Frustrating spins 1 on a pair of butterflies sharing a body site

All 7 sites have spin s = 1. H = Σ J Sᵢ·Sⱼ over 10 bonds:
J = 3 on 1–2, 2–3
J = 1 on 1–4, 1–5, 3–6, 3–7
J = x on 2–4, 2–5, 2–6, 2–7
As x rises from 0, bound the first point x* at which the ground state's total spin changes.

Bounds are rounded outwards (lower ones down, upper ones up), and the intercepts and slopes of the states' lines are rounded up. Percentages come from the printed bounds.

Write H = A + xB. For x ≤ 0, Lieb–Mattis applies to the sublattices {1,3} and {2,4,5,6,7}, of spins 2×1 = 2 and 5×1 = 5, so S = 3. Let E be the lowest energy with S = 3, and F that of the other 7 sectors. Certified diagonalization (<0.1 s) gives, at x = 0:
S | multiplets | energy ≥ | slope ⟨B⟩ ≤
0 | 36 | −11.784 | 0.771
1 | 91 | −12.221 | 1.556
2 | 105 | −12.766 | 2.426
3 | 84 | −13.320 | 3.312
4 | 49 | −10.357 | 2.337
5 | 21 | −6.642 | 0.603
6 | 6 | 0.127 | 2.146
The one sector left out has energy ≥ 9.999.

Split B into solvable pieces, with S(…) summing spins:
  S₂·S(4,5,6,7) ≥ −1×(4 + 1) = −5
So B ≥ −5. By Weyl, F ≥ −12.766 − 5x while E's state at x = 0 gives E ≤ −13.319 + 3.312x, so x* ≥ 0.553/8.312 ≥ 0.0665.

E and F are concave, so they lie above their chords and below their states' lines ⟨A⟩ + x⟨B⟩. The spin holds while one of E's lines is under F's chords, and has changed once one of F's lines is under E's chords. A coarse scan first finds the spin changed at x = 5, so start there.
x = 5: E ≥ −26.013 with line −2.429 − 4.716x, and F ≥ −26.564 (S = 5) with line −2.277 − 4.857x.
  −13.319 + 3.312x minus F's chord is −0.553 at 0 and 29.805 at 5, so x* ≥ 5×0.553/30.358 ≥ 0.091.
  −2.277 − 4.857x minus E's chord is 11.043 at 0 and −0.549 at 5, so x* ≤ 5×11.043/11.592 ≤ 4.77.
x = 2: E ≥ −13.192 with line −6.523 − 3.333x, and F ≥ −12.852 (S = 4) with line −5.255 − 3.797x.
  −13.319 + 3.312x minus F's chord is −0.553 at 0 and 6.157 at 2, so x* ≥ 2×0.553/6.71 ≥ 0.16.
  −2.277 − 4.857x minus E's chord is 1.201 at 2 and −0.549 at 5, so x* ≤ 2 + 3×1.201/1.75 ≤ 4.06.
x = 1: E ≥ −11.071 with line −11.21 + 0.14x, and F ≥ −11.068 (S = 0) with line −11.71 + 0.644x.
  −13.319 + 3.312x minus F's chord is −0.553 at 0 and 1.061 at 1, so x* ≥ 1×0.553/1.614 ≥ 0.34.
x = 0.5: E ≥ −11.826 with line −13.085 + 2.52x, and F ≥ −11.66 (S = 2) with line −12.613 + 1.909x.
  [0, 0.5] is safe: at worst, at 0.5, −11.825 < −11.660.
  −13.085 + 2.52x minus F's chord is −0.165 at 0.5 and 0.503 at 1, so x* ≥ 0.5 + 0.5×0.165/0.668 ≥ 0.62.
x = 0.8: E ≥ −11.2249 with line −12.3071 + 1.3529x, and F ≥ −11.1999 (S = 0) with line −11.7428 + 0.6787x.
  [0.5, 0.8] is safe: at worst, where two of E's lines meet at 0.7779/1.1671, −11.4053 < −11.4047.
  −12.3071 + 1.3529x minus F's chord is −0.02488 at 0.8 and 0.1138 at 1, so x* ≥ 0.8 + 0.2×0.02488/0.13868 ≥ 0.83.
x = 0.9: E ≥ −11.1175 with line −11.8205 + 0.7813x, and F ≥ −11.1329 (S = 0) with line −11.7285 + 0.662x.
  −12.3071 + 1.3529x minus F's chord is −0.02488 at 0.8 and 0.04341 at 0.9, so x* ≥ 0.8 + 0.1×0.02488/0.06829 ≥ 0.836.
  −11.7285 + 0.662x minus E's chord is 0.026 at 0.8 and −0.0152 at 0.9, so x* ≤ 0.8 + 0.1×0.026/0.0412 ≤ 0.864.
x = 0.85: E ≥ −11.164 with line −12.0802 + 1.078x, and F ≥ −11.1662 (S = 0) with line −11.736 + 0.6706x.
  −12.0802 + 1.078x minus F's chord is −0.0179 at 0.8 and 0.0023 at 0.85, so x* ≥ 0.8 + 0.05×0.0179/0.0202 ≥ 0.8443.
  −11.736 + 0.6706x minus E's chord is 0.02538 at 0.8 and −0.00199 at 0.85, so x* ≤ 0.8 + 0.05×0.02538/0.02737 ≤ 0.8464.

So 0.8443 ≤ x* ≤ 0.8464. The width is 0.25% of the lower end, and Weyl's bound reached 7.9% of that end. To first order in x, S = 0 would cross at (−11.784 + 13.32)/(3.312 − 0.771) ≈ 0.604. Classical spins start to cant near 0.600. Further diagonalization finds a ground state with S = 0 at x = 0.849; S = 3 at x = 1, 1.5 and 2; S = 3, 4 or 5 (tied to rounding) at x = 3; S = 5 at x = 5 and 10.